CO¹³⁺ at a bond length of 0.4 in a magnetic field of 80: a lower bound from the local energy, built term by term

An electron moves around two fixed nuclei on the z axis: A, of charge 8, at z = −0.2, and B, of charge 6, at z = 0.2. Its distances are a from A, b from B and ρ from the axis. A magnetic field of strength 80 is parallel to z. In the symmetric gauge, and with spin left out, it adds 80²/8 times the squared distance from the axis. E is the lowest level with angular momentum 0 about the z axis. In atomic units, without the constant Coulomb energy between A and B,
  H = −∇²/2 + V, with V = −8/a − 6/b + 800ρ².
A large variational calculation gives E ≈ −33.1890 (computed), and the continuum starts at 40. The task is to prove a lower bound without a basis set.

Use the prolate spheroidal coordinates λ = 5(a + b)/2 and μ = 5(a − b)/2, and let p = λ² − μ², so that λ ≥ 1, −1 ≤ μ ≤ 1 and V = 32(1 − μ²)(λ² − 1) − 70λ/p + 10μ/p. The lowest state is unique and has no nodes, so it is a function of λ and μ. With Δ = ∇²,
  |∇λ|² = 25(λ² − 1)/p, |∇μ|² = 25(1 − μ²)/p, ∇λ·∇μ = 0, Δλ = 50λ/p, Δμ = −50μ/p.

The local energy of φ = exp(−S) is
  W = Hφ/φ = V + ΔS/2 − |∇S|²/2.
For any state ψ of this form, integration by parts gives ⟨ψ|H − W|ψ⟩ = ∫|∇ψ − ψ∇φ/φ|²/2 ≥ 0, so E ≥ inf W (Barta's inequality). Here S must be finite inside the region. It may have cusps, but no kink across a surface, which would add a delta function to W. W is concave in the coefficients of S, so optimizing them is a convex problem with one constraint for each configuration, and only a few constraints are active. Adding a multiple of f to S changes W at the rate Δf/2 − ∇S·∇f. It can raise the best bound by at most its coefficient times the sum of these rates, weighted by the active constraints' Lagrange multipliers. Limits are for ε → 0⁺. Where W diverges, the constraint is that its leading coefficient is not negative, and the rates are those of that coefficient. The rates use the printed coefficients. Multipliers and optimized values are only computed. The multipliers add up to 1, apart from those where W diverges, and negligible ones are left out. “Proved” means that W ≥ the bound, with its denominators cleared, was verified rigorously for all configurations by Bernstein subdivision. Proved bounds are rounded down, and the gaps and their percentages come from the bounds and E as printed.

Start with S = αλ + βμ, for which
  W = −25α²(λ² − 1)/(2p) − 25β²(1 − μ²)/(2p) + 32(1 − μ²)(λ² − 1) + 5(5α − 14)λ/p + 5(2 − 5β)μ/p.
With β = 0.4 and α = 2.8, E ≥ −98 is proved, which leaves a gap of 65 to the computed E.
At the optimum, the active constraints are:
  (1) λ = 1.5, μ = 1 (on the axis, 0.10 from B): W = −25α²/2 + 30α − 20β − 76, multiplier 1
  (2) λ = 1, μ = ε − 1 (at A): εW → 25α/2 + 25β/2 − 40, multiplier 2.4
  (3) λ = 1 + ε, μ = 1 (at B): εW → 25α/2 − 25β/2 − 30, multiplier 0.8
Constraint (1) lies on μ = 1, where
  W = −25α²/2 + 5(2 − 5β)/(λ² − 1) + 5(5α − 14)λ/(λ² − 1).

Each new term comes from a scan of simple ones, with constants sized from the variational wave function. Every candidate in turn is added, with all the coefficients roughly optimized, and one is picked by how much of the gap it closes, with a penalty for a long Δf. The other candidates shown are sampled afterwards, favouring those that gain, but leaving out any that beat it or nearly tie. Pairs of the candidates shown are tried too, though some may be skipped. A pair is kept only if it looks clearly better than those tried that include the term picked and have no tiny coefficient. The search also tries dropping a term that it added earlier, or changing any constant in it. These tries are reported only when they are adopted.

Round 1. About 70 candidates are tried for a term γf, including these:
  f = ln(2 + λ² − μ²), Δf = (100(λ² − μ² − λ⁴ + μ⁴)/(2 + λ² − μ²)² − 50(2 − 3λ² − 3μ²)/(2 + λ² − μ²))/p.
  f = ln(0.5 + λ − μ), Δf = (50(λ + μ)/(0.5 + λ − μ) + 25(μ² − λ²)/(0.5 + λ − μ)²)/p.
  f = μ²(1 − μ²)(λ² − 1)/λ, Δf = −50(1/λ − μ²/λ³ − λ − 9μ²/λ + μ⁴/λ³ + 8λμ² + 10μ⁴/λ − 9λμ⁴)/p.
  f = λμ², Δf = 50(λ − 2λμ²)/p.
  f = μ⁴, Δf = 100(3μ² − 5μ⁴)/p.
  f = ln(3 − μ), Δf = (50μ/(3 − μ) − 25(1 − μ²)/(3 − μ)²)/p.
  f = μ/λ², Δf = −150μ/(λ⁴p).
With all the coefficients optimized again:
  f | rates at (1), (2), (3) | weighted sum | best γ | bound
  ln(2 + λ² − μ²) | −28, 25, 25 | 52 | 1.4 | −60
  ln(0.5 + λ − μ) | −33, 0, 50 | 7 | no gain (meaning under about 1% of what is left to gain)
  μ²(1 − μ²)(λ² − 1)/λ | 33, 0, 0 | 33 | no gain
  λμ² | −100, −13, −13 | −140 | −0.54 | −44
  μ⁴ | −80, −50, −50 | −240 | −0.33 | −56
  ln(3 − μ) | 10, −3.1, 6.3 | 7.6 | 11 | −48
  μ/λ² | 30, 38, −38 | 91 | no gain
Keep λμ², so that S = αλ + βμ + γλμ².
With γ = −0.54, β = 0.5 and α = 2.4, E ≥ −44.3 is proved, which leaves a gap of 11.
At the optimum, the active constraints are:
  (1) λ = 1.235, μ = −0.77 (0.093 from A): multiplier 0.88
  (2) λ = 301, μ = 1 (on the axis, 60 from B): multiplier 0.12
  (3) λ = 1 + ε, μ = 1 (at B): εW → 25α/2 − 25β/2 − 25γ/2 − 30, multiplier 0.22

Round 2. About 60 candidates are tried for a term δf, including these:
  f = ln(1.5 − μ), Δf = (50μ/(1.5 − μ) − 25(1 − μ²)/(1.5 − μ)²)/p.
  f = ln(0.3 + λ + μ), Δf = (50(λ − μ)/(0.3 + λ + μ) + 25(μ² − λ²)/(0.3 + λ + μ)²)/p.
  f = μ³/λ, Δf = 50(3μ/λ − μ³/λ³ − 6μ³/λ)/p.
  f = μ³, Δf = 150(μ − 2μ³)/p.
One more from the sample is left out, because its weighted sum of rates is unreliable.
With all the coefficients optimized again:
  f | rates at (1), (2), (3) | weighted sum | best δ | bound
  ln(1.5 − μ) | −2.8, 0.00055, 25 | 3.0 | 0.59 | −43.2
  ln(0.3 + λ + μ) | −11, −0.15, 0 | −9.7 | −0.061 | −43.5
  μ³/λ | −17, 0.00051, −50 | −26 | −0.15 | −41.4
  μ³ | −18, −0.00083, −38 | −24 | −0.22 | −40.2
Keep μ³, so that S = αλ + βμ + γλμ² + δμ³.
With δ = −0.22, γ = −0.66, β = 0.75 and α = 2.46, E ≥ −40.5 is proved, which leaves a gap of 7.3.
At the optimum, the active constraints are:
  (1) λ = 1.283, μ = −0.79 (0.099 from A): multiplier 0.57
  (2) λ = 1.21, μ = 0.7 (0.10 from B): multiplier 0.37
  (3) λ = 501, μ = 1 (on the axis, 100 from B): multiplier 0.06
  (4) λ = 1, μ = ε − 1 (at A): εW → 25α/2 + 25β/2 − 25γ/2 + 75δ/2 − 40, multiplier 0.08

Round 3. About 60 candidates are tried for a term ηf, including these:
  f = 1/(1.5 − μ), Δf = (50(1 − μ²)/(1.5 − μ)³ − 50μ/(1.5 − μ)²)/p.
  f = ln(5 + λ² − μ²), Δf = (100(λ² − μ² − λ⁴ + μ⁴)/(5 + λ² − μ²)² − 50(2 − 3λ² − 3μ²)/(5 + λ² − μ²))/p.
  f = (1 − μ²)(λ² − 1)/(0.5 + λ²), Δf = (100(λ² − μ²)/(0.5 + λ²) − 50(1 − 8λ² − μ² + 7λ⁴ + 8λ²μ² − 7λ⁴μ²)/(0.5 + λ²)² + 200(λ² − 2λ⁴ − λ²μ² + λ⁶ + 2λ⁴μ² − λ⁶μ²)/(0.5 + λ²)³)/p.
  f = λ(1 − μ²)(λ² − 1)/(5 + λ), Δf = (−50(3λ − 5λ³ − λμ² + 3λ³μ²)/(5 + λ) − 50(1 − 5λ² − μ² + 4λ⁴ + 5λ²μ² − 4λ⁴μ²)/(5 + λ)² + 50(λ − 2λ³ − λμ² + λ⁵ + 2λ³μ² − λ⁵μ²)/(5 + λ)³)/p.
  f = ln(0.5 + λ² − μ²), Δf = (100(λ² − μ² − λ⁴ + μ⁴)/(0.5 + λ² − μ²)² − 50(2 − 3λ² − 3μ²)/(0.5 + λ² − μ²))/p.
  f = μ⁶, Δf = 150(5μ⁴ − 7μ⁶)/p.
  f = ln(0.5 + λ − μ).
With all the coefficients optimized again:
  f | rates at (1), (2), (3), (4) | weighted sum | best η | bound
  1/(1.5 − μ) | 1.5, 12, −0.00040, 2 | 5.5 | 0.20 | −39.5
  ln(5 + λ² − μ²) | −0.046, 2.8, −0.18, 10 | 1.8 | 0.39 | −40.0
  (1 − μ²)(λ² − 1)/(0.5 + λ²) | −5.2, −2.1, 0.00020, 0 | −3.7 | −0.18 | −39.8
  λ(1 − μ²)(λ² − 1)/(5 + λ) | 2.4, 4.5, 50, 0 | 6.0 | 0.68 | −39.0
  ln(0.5 + λ² − μ²) | −21, −5.1, −0.18, 100 | −5.9 | no gain
  μ⁶ | 46, 38, −0.00060, −75 | 34 | 0.019 | −39.9
  ln(0.5 + λ − μ) | −3.8, 2.1, −0.090, 0 | −1.4 | no gain
Keep λ(1 − μ²)(λ² − 1)/(5 + λ), so that S = αλ + βμ + γλμ² + δμ³ + ηλ(1 − μ²)(λ² − 1)/(5 + λ).
With η = 0.7, δ = −0.2, γ = −0.56, β = 0.88 and α = 2.36, E ≥ −39.2 is proved, which leaves a gap of 6.0.
At the optimum, the active constraints are:
  (1) λ = 1.361, μ = −0.73 (0.13 from A): multiplier 0.75
  (2) λ = 1.206, μ = 0.78 (0.085 from B): multiplier 0.25
  (3) λ = 1, μ = ε − 1 (at A): εW → 25α/2 + 25β/2 − 25γ/2 + 75δ/2 − 40, multiplier 0.49

Round 4. About 60 candidates are tried for a term ζf, including these:
  f = μ²/(2 + μ²), Δf = (50(1 − 3μ²)/(2 + μ²) + 50(7μ⁴ − 5μ²)/(2 + μ²)² + 200(μ⁴ − μ⁶)/(2 + μ²)³)/p.
  f = μ², Δf = 50(1 − 3μ²)/p.
  f = λ/(1 + λ), Δf = 50/((1 + λ)²(λ² − μ²)).
  f = μ⁶.
With all the coefficients optimized again:
  f | rates at (1), (2), (3) | weighted sum | best ζ | bound
  μ²/(2 + μ²) | 1.6, −7.0, −5.6 | −3.3 | −0.73 | −36.8
  μ² | 13, −13, −25 | −5.8 | −0.31 | −37.8
  λ/(1 + λ) | −3.2, 0.10, 3.1 | −0.86 | −1.4 | −38.0
  μ⁶ | 41, 37, −75 | 3.3 | no gain
Keep μ²/(2 + μ²), so that S = αλ + βμ + γλμ² + δμ³ + ηλ(1 − μ²)(λ² − 1)/(5 + λ) + ζμ²/(2 + μ²).
With ζ = −0.74, η = 0.8, δ = −0.17, γ = −0.36, β = 0.85 and α = 2.19, E ≥ −37 is proved, which leaves a gap of 3.8.
At the optimum, the active constraints are:
  (1) λ = 1.385, μ = −0.78 (0.12 from A): multiplier 0.69
  (2) λ = 1.058, μ = −0.18 (0.18 from A): multiplier 0.21
  (3) λ = 1.26, μ = 0.84 (0.084 from B): multiplier 0.07
  (4) λ = 1.06, μ = −1 (on the axis, 0.012 from A): multiplier 0.03
  (5) λ = 1/ε + 1, μ = 0 (far away, in the midplane): ε²W → 32 − 50η², multiplier 0.018
Constraint (4) lies on μ = −1, where
  W = −25(α + γ)²/2 + 50ηλ/(5 + λ) + 5(45β + 135δ − 20ζ − 18)/(9(λ² − 1)) + 5(5α − 5γ − 14)λ/(λ² − 1).

Round 5. About 55 candidates are tried for a term κf, including these:
  f = (1 − μ²)(λ² − 1), Δf = 100.
  f = ln(1 + λ), Δf = 25/(λ² − μ²).
  f = λμ, Δf = 0.
  f = ln(3 + λ + μ), Δf = (50(λ − μ)/(3 + λ + μ) + 25(μ² − λ²)/(3 + λ + μ)²)/p.
  f = λ/(5 + λ), Δf = (50λ/(5 + λ) + 50(1 − 2λ²)/(5 + λ)² + 50(λ³ − λ)/(5 + λ)³)/p.
The rates are left out, because not all their weighted sums are reliable.
With all the coefficients optimized again:
  f | best κ | bound
  (1 − μ²)(λ² − 1) | no gain
  ln(1 + λ) | −0.99 | −36.43
  λμ | no gain
  ln(3 + λ + μ) | −0.51 | −36.70
  λ/(5 + λ) | −4.0 | −36.37
Keep λ/(5 + λ), so that S = αλ + βμ + γλμ² + δμ³ + ηλ(1 − μ²)(λ² − 1)/(5 + λ) + ζμ²/(2 + μ²) + κλ/(5 + λ).
With κ = −4, ζ = −0.7, η = 0.8, δ = −0.14, γ = −0.36, β = 0.81 and α = 2.7, E ≥ −36.5 is proved, which leaves a gap of 3.3.
At the optimum, the active constraints are:
  (1) λ = 1.432, μ = −0.77 (0.13 from A): multiplier 0.768
  (2) λ = 1, μ = −0.15 (between A and B, 0.17 from A): multiplier 0.2
  (3) λ = 1.168, μ = 0.88 (0.058 from B): multiplier 0.02
  (4) λ = 6, μ = −1 (on the axis, 1.0 from A): multiplier 0.009
  (5) λ = 1, μ = 0.96 (between A and B, 0.0080 from B): multiplier 0.003
  (6) λ = 1, μ = ε − 1 (at A): εW → 25α/2 + 25β/2 − 25γ/2 + 75δ/2 − 50ζ/9 + 125κ/72 − 40, multiplier 0.49
Constraint (2) lies on λ = 1, where
  W = 25γ + 25η/3 + 75δμ + 5(180α + 25κ − 504)/(36(1 − μ²)) + 5(2 − 5β)μ/(1 − μ²) − 25γμ²/(1 − μ²) − 75δμ³/(1 − μ²) − 50ζμ²/((1 − μ²)(2 + μ²)) + 50ζμ⁴/((1 − μ²)(2 + μ²)²) + 25ζ/(2 + μ²) − 125ζμ²/(2 + μ²)² + 100ζμ⁴/(2 + μ²)³ − 25(β + 2γμ + 3δμ² + 2ζμ/(2 + μ²) − 2ζμ³/(2 + μ²)²)²/2.

Round 6. About 50 candidates are tried for a term νf, including these:
  f = μ²(1 − μ²)(λ² − 1), Δf = −50(1 − λ² − 8μ² + 6λ²μ² + 9μ⁴ − 7λ²μ⁴)/p.
  f = μ/(1 + λ), Δf = (−50μ/(1 + λ) − 50λμ/(1 + λ)² + 50μ(λ² − 1)/(1 + λ)³)/p.
  f = μ⁵, Δf = 250(2μ³ − 3μ⁵)/p.
  f = μ⁶.
  f = μ²/(0.5 + μ²), Δf = 100(1 − 9μ² + 2μ⁴)/((1 + 2μ²)³(λ² − μ²)).
  f = (1 − μ²)(λ² − 1).
  f = μ²(1 − μ²)(λ² − 1)/λ.
With all the coefficients optimized again:
  f | rates at (1), (2), (3), (4), (5), (6) | weighted sum | best ν | bound
  μ²(1 − μ²)(λ² − 1) | −26, 1.1, 8.6, 50, 46, 0 | −19 | −0.048 | −35.7
  μ/(1 + λ) | −3.3, −9.8, −16, −0.99, −220, 9.4 | −0.88 | −0.080 | −36.3
  μ⁵ | −33, −0.90, −27, 3.6, −1000, 63 | 1.8 | no gain
  μ⁶ | 38, 0.20, −12, −4.3, −1100, −75 | −11 | −0.012 | −36.3
  μ²/(0.5 + μ²) | −3.1, 50, −21, −0.32, −150, −5.6 | 4.0 | 0.11 | −36.1
  (1 − μ²)(λ² − 1) | −19.5, 50, 29.7, 50, 50, 0 | −3.8 | −0.045 | −36.3
  μ²(1 − μ²)(λ² − 1)/λ | −20, 1.1, 2.4, 8.3, 46, 0 | −15 | −0.076 | −35.4
Keep μ²(1 − μ²)(λ² − 1)/λ, so that S = αλ + βμ + γλμ² + δμ³ + ηλ(1 − μ²)(λ² − 1)/(5 + λ) + ζμ²/(2 + μ²) + κλ/(5 + λ) + νμ²(1 − μ²)(λ² − 1)/λ.
With ν = −0.08, κ = −3.7, ζ = −0.6, η = 0.8, δ = −0.14, γ = −0.39, β = 0.79 and α = 2.69, E ≥ −35.6 is proved, which leaves a gap of 2.4.

In all, S = 2.69λ + 0.79μ − 0.39λμ² − 0.14μ³ + 0.8λ(1 − μ²)(λ² − 1)/(5 + λ) − 0.6μ²/(2 + μ²) − 3.7λ/(5 + λ) − 0.08μ²(1 − μ²)(λ² − 1)/λ
gives E ≥ −35.6. The gap is 3.7% of the first one, and 3.3% of the binding energy. Optimized, all the terms give −35.4, and leaving out one that was added earlier would give:
  without λμ²: −42.3
  without μ³: −37.2
  without λ(1 − μ²)(λ² − 1)/(5 + λ): −39.1
  without μ²/(2 + μ²): −36.1
  without λ/(5 + λ): −36.4